Blume–Capel model on the body-centred tetragonal lattice, with J₁, J₂, J₃ and D

The infinite body-centred tetragonal lattice consists of the integer points (x, y, z) with all three coordinates even or all odd, with metric R² = x² + y² + 3z². Each site has a spin S = 0 or ±1, and H = Σ J SᵢSⱼ + Σ D Sᵢ², counting each pair once, with couplings labelled by symmetry class.

class | R² | example | pairs per site
1 | 4 | (0,0,0) to (2,0,0) | 2
2 | 5 | (0,0,0) to (1,1,1) | 4
3 | 8 | (0,0,0) to (2,2,0) | 2

Bound the ground-state energy per site, E₀, for (J₁, J₂, J₃, D) = (3, 3, 1, 2), (5, −5, 1, 1), (12, 7, 5, 14) and (1, 1, 1, 2).

With spatial averages Q = ⟨S²⟩ and C = ⟨SᵢSⱼ⟩, the energy per site is E = 2J₁C₁ + 4J₂C₂ + 2J₃C₃ + DQ. An inequality that holds in every state of a small cluster can be averaged over all the cluster's symmetry images. That makes it a linear constraint on these moments in any configuration, periodic or not. Below, a, b, c, … are the values on a cluster's sites, in order, and brackets give the classes of their pairs. Each step adds a constraint that the last optimum violates, and minimizes E again. The steps were picked from a wider search, with the final certificate known.

For (3, 3, 1, 2), E = 2Q + 6C₁ + 12C₂ + 2C₃. Term by term, E ≥ −20 at the moments (Q, C₁, C₂, C₃) = (0, −1, −1, −1).
On the pair a (0,0,0), b (2,2,0) [in class 3], a² + b² + 2ab ≥ 0 in all 3² states, so L₁ = Q + C₃ ≥ 0. It was −1 at the last optimum; now linear programming gives E ≥ −18 at (0, −1, −1, 0).
On the triangle a (0,0,0), b (2,0,0), c (1,1,1) [ab in class 1; ac, bc in 2], ab + ac + bc ≥ −1 in all 3³ states, so L₂ = 1 + C₁ + 2C₂ ≥ 0. It was −2; now E ≥ −6 at (0, −1, 0, 0).
On (0,0,0), (2,0,0), (0,2,0) [ab, ac in 1; bc in 3], ab + ac + bc ≥ −1 in all 3³ states, so L₃ = 1 + 2C₁ + C₃ ≥ 0. It was −1, but (0, −1/2, −1/4, 0) still reaches −6.
On (0,0,0), (2,2,0), (1,1,1) [ac, bc in 2; ab in 3], a² + b² + 2c² + 2ab + 3ac + 3bc ≥ 0 in all 3³ states, so L₄ = 2Q + 3C₂ + C₃ ≥ 0. It was −3/4; now E ≥ −38/7 at (1, −1/7, −3/7, −5/7).
On the sites of L₄, ab + ac + bc ≥ −1 in all 3³ states, so L₅ = 1 + 2C₂ + C₃ ≥ 0. It was −4/7; now E ≥ −16/3 at (2/3, −1/3, −1/3, −1/3).
On the tetrahedron a (0,0,0), b (2,0,0), c (1,−1,1), d (1,1,1), add these lines, whose means follow the arrows:
  a² + b² + c² + d² → 4Q
  2(ab + cd) → 4C₁
  2(ac + ad + bc + bd) → 8C₂
Over 3⁴ states the least sum is 0, so L₆ = Q + C₁ + 2C₂ ≥ 0. It was −1/3; now E ≥ −14/3 at (1, −1/3, −1/3, −1/3).
On a (0,0,0), b (2,0,0), c (0,2,0), d (2,2,0), e (1,1,1), add:
  ab + ac + bd + cd → 4C₁
  ae + be + ce + de → 4C₂
  ad + bc → 2C₃
Over 3⁵ states the least sum is −2, so L₇ = 1 + 2C₁ + 2C₂ + C₃ ≥ 0. It was −2/3; now E ≥ −4 at (1, 0, −1/2, 0).
The certificate is E + 4 = L₅ + 4L₆ + L₇ + 2(1 − Q), in which no term is negative. From above, a search of periodic cells suggests S = −1 where 3x − y ≡ 0, 2 mod 8; otherwise S = +1 (4-site cell). Per cell SᵢSⱼ sums to 0 over 8, −8 over 16 and 0 over 8 pairs, which matches the optimum, so E₀ = −4.
Relative to the ordering energy (a uniformly random configuration’s energy minus this one’s), 4/3 + 4 = 16/3, the gap went 300%, 263%, 38%, 38%, 27%, 25%, 13%, 0, and dropping one constraint reopens it to 7.5% (L₅), 15% (L₆) or 13% (L₇). For general couplings the multipliers are J₂ + J₃ − J₁ on L₅, 2J₂ − 2J₃ on L₆, J₁ − J₂ + J₃ on L₇ and 2J₂ − 2J₃ − D on (1 − Q). Varying J₃ alone, the proof holds for 0 ≤ J₃ ≤ 2. Below 0 the structure is beaten by S = −1 where x ≡ 0 mod 2; otherwise S = +1 (2-site cell), with moments (1, 1, −1, 1).

For (5, −5, 1, 1), E = Q + 10C₁ − 20C₂ + 2C₃. With L₁ to L₇, E ≥ −28 at (0, −1, 1, 1).
On (0,0,0), (1,1,1) [in class 2], the integer N = b−a has ⟨N⟩ = 0 and ⟨N²⟩ = 2Q − 2C₂, so N(N−1) ≥ 0 gives L₈ = Q − C₂ ≥ 0. It was −1; now E ≥ −27 at (1, −1, 1, 1).
On the sites of L₂, (a+b−2c)(a+b−2c−1) ≥ 0 gives L₉ = 3Q + C₁ − 4C₂ ≥ 0. It was −2; now E ≥ −17 at (1, −1, 1/2, 1).
On the tetrahedron a (0,0,0), b (2,0,0), c (1,−1,1), d (1,1,1) [ab, cd in 1; ac, ad, bc, bd in 2], N = a+b−c−d has ⟨N⟩ = 0 and ⟨N²⟩ = 4Q + 4C₁ − 8C₂, so N(N−1) ≥ 0 gives L₁₀ = Q + C₁ − 2C₂ ≥ 0. It was −1; now E ≥ −11 at (1, 0, 1/2, −1).
On the sites of L₄, ab − ac − bc ≥ −1 in all 3³ states, so L₁₁ = 1 − 2C₂ + C₃ ≥ 0. It was −1; now E ≥ −29/3 at (1, −1/3, 1/3, −1/3).
On the sites of L₇, add:
  ab + ac + bd + cd → 4C₁
  −(ae + be + ce + de) → −4C₂
  ad + bc → 2C₃
Over 3⁵ states the least sum is −2, so L₁₂ = 1 + 2C₁ − 2C₂ + C₃ ≥ 0. It was −2/3; now E ≥ −9 at (1, 0, 1/2, 0).
The certificate is E + 9 = 8L₁₀ + L₁₁ + L₁₂ + 7(1 − Q). Take S = −1 where x − y ≡ 0, 2 mod 8; otherwise S = +1 (4-site cell). Per cell SᵢSⱼ sums to 0 over 8, 8 over 16 and 0 over 8 pairs, which matches the optimum, so E₀ = −9.
Relative to the ordering energy, 2/3 + 9 = 29/3, the gap went 197%, 186%, 83%, 21%, 6.9%, 0, and dropping one constraint reopens it to 48% (L₁₀), 21% (L₁₁) or 6.9% (L₁₂). The simpler choice of S = −1 where x − y ≡ 0 mod 4; otherwise S = +1 (2-site cell) has moments (1, −1, 0, 1), so the certificate's nonzero term is L₁₁ = 2, and it lies 2 above the lower bound.

For (12, 7, 5, 14), E = 14Q + 24C₁ + 28C₂ + 10C₃. With L₁ to L₁₂, E ≥ −20/3 at (1/3, −1/3, 0, −1/3).
On the sites of L₇, add:
  2e² + a² + b² + c² + d² → 6Q
  2(ab + ac + bd + cd) → 8C₁
  3(ae + be + ce + de) → 12C₂
  2(ad + bc) → 4C₃
Over 3⁵ states the least sum is 0, so L₁₃ = 3Q + 4C₁ + 6C₂ + 2C₃ ≥ 0. It was −1; now E ≥ −10/3 at (2/3, −2/3, 0, 1/3).
On the sites of L₇, add:
  a² + b² + c² + d² → 4Q
  2(ab + ac + bd + cd) → 8C₁
  ae + be + ce + de → 4C₂
  2(ad + bc) → 4C₃
Over 3⁵ states the least sum is 0, so L₁₄ = Q + 2C₁ + C₂ + C₃ ≥ 0. It was −1/3; now E ≥ −2 at (4/5, −2/5, −1/5, 1/5).
On a (0,0,0), b (2,0,0), c (0,2,0), d (2,2,0), e (−1,1,1), f (1,1,1), add:
  a² + c² + f² → 3Q
  2ac + ab + bd + cd + ef → 6C₁
  2(af + cf) + ae + bf + ce + df → 8C₂
  ad + bc → 2C₃
Over 3⁶ states the least sum is −1, so L₁₅ = 1 + 3Q + 6C₁ + 8C₂ + 2C₃ ≥ 0. It was −1/5; now E ≥ −5/3 at (2/3, −1/3, −1/6, 1/6).
The certificate is E + 5/3 = (2/3)L₆ + (5/3)L₁₃ + (10/3)L₁₄ + (5/3)L₁₅. Take S = −1 where 2x + y ≡ 0, 1 mod 6; S = +1 for 3, 4; otherwise S = 0 (6-site cell). Per cell SᵢSⱼ sums to −4 over 12, −4 over 24 and 2 over 12 pairs, which matches the optimum, so E₀ = −5/3.
Relative to the ordering energy, 28/3 + 5/3 = 11, the gap went 45%, 15%, 3.0%, 0, and dropping one constraint reopens it to 1.7% (L₆), 7.6% (L₁₃), 9.7% (L₁₄) or 3.0% (L₁₅). As Q = 2/3 + (4/3)L₆ + (1/3)L₁₃ + (2/3)L₁₄ − (2/3)L₁₅, any configuration within ε of E₀ has 2/3 − (2/5)ε ≤ Q ≤ 2/3 + 2ε.

For (1, 1, 1, 2), E = 2Q + 2C₁ + 4C₂ + 2C₃. With L₁ to L₁₅, E ≥ −1/2 at (3/5, 3/20, −1/5, −3/5).
On the sites of L₄, a² + b² + 2ab + ac + bc ≥ 0 in all 3³ states, so L₁₆ = Q + C₂ + C₃ ≥ 0. It was −1/5; now E ≥ −2/5 at (4/5, 0, −1/5, −3/5).
On a (0,−2,0), b (−2,0,0), c (0,0,0), d (2,0,0), e (0,2,0), f (−1,−1,1), g (1,−1,1), k (−1,1,1), l (1,1,1), add:
  a² + b² + d² + e² + f² + g² + k² + l² → 8Q
  2(fg + fk + gl + kl) + ac + bc + cd + ce → 12C₁
  3(cf + cg + ck + cl) + 2(af + ag + bf + bk + dg + dl + ek + el) → 28C₂
  2(ab + ad + be + de + fl + gk) → 12C₃
Over 3⁹ states the least sum is −6, so L₁₇ = 3 + 4Q + 6C₁ + 14C₂ + 6C₃ ≥ 0. It was −1/5; now E ≥ −3/8 at (3/4, 0, −3/16, −9/16).
The certificate is E + 3/8 = (1/4)L₁₃ + (1/8)L₁₄ + (5/8)L₁₆ + (1/8)L₁₇. Take S = −1 where y ≡ 0 mod 3; S = +1 for 1; otherwise S = 0 (3-site cell). Per cell SᵢSⱼ sums to 1 over 6, −4 over 12 and −2 over 6 pairs, and the moments are (2/3, 1/6, −1/3, −1/3), so −3/8 ≤ E₀ ≤ −1/3. The gap, (1/8)·(1/3) = 1/24, comes from L₁₄ = 1/3. The search did not close it.
Relative to the ordering energy, 4/3 + 1/3 = 5/3, the gap went 10%, 4.0%, 2.5%, and dropping one constraint widens it to 10% (L₁₃), 3.1% (L₁₄), 9.0% (L₁₆) or 4.0% (L₁₇). The simpler choice of S = −1 where x − z ≡ 0 mod 4; otherwise S = +1 (2-site cell) has moments (1, 0, 0, −1), so the certificate's nonzero terms are L₁₃ = 1 and L₁₇ = 1, and it lies (1/4)·1 + (1/8)·1 = 3/8 above the lower bound.

The searches whose results were kept took 0.6 s.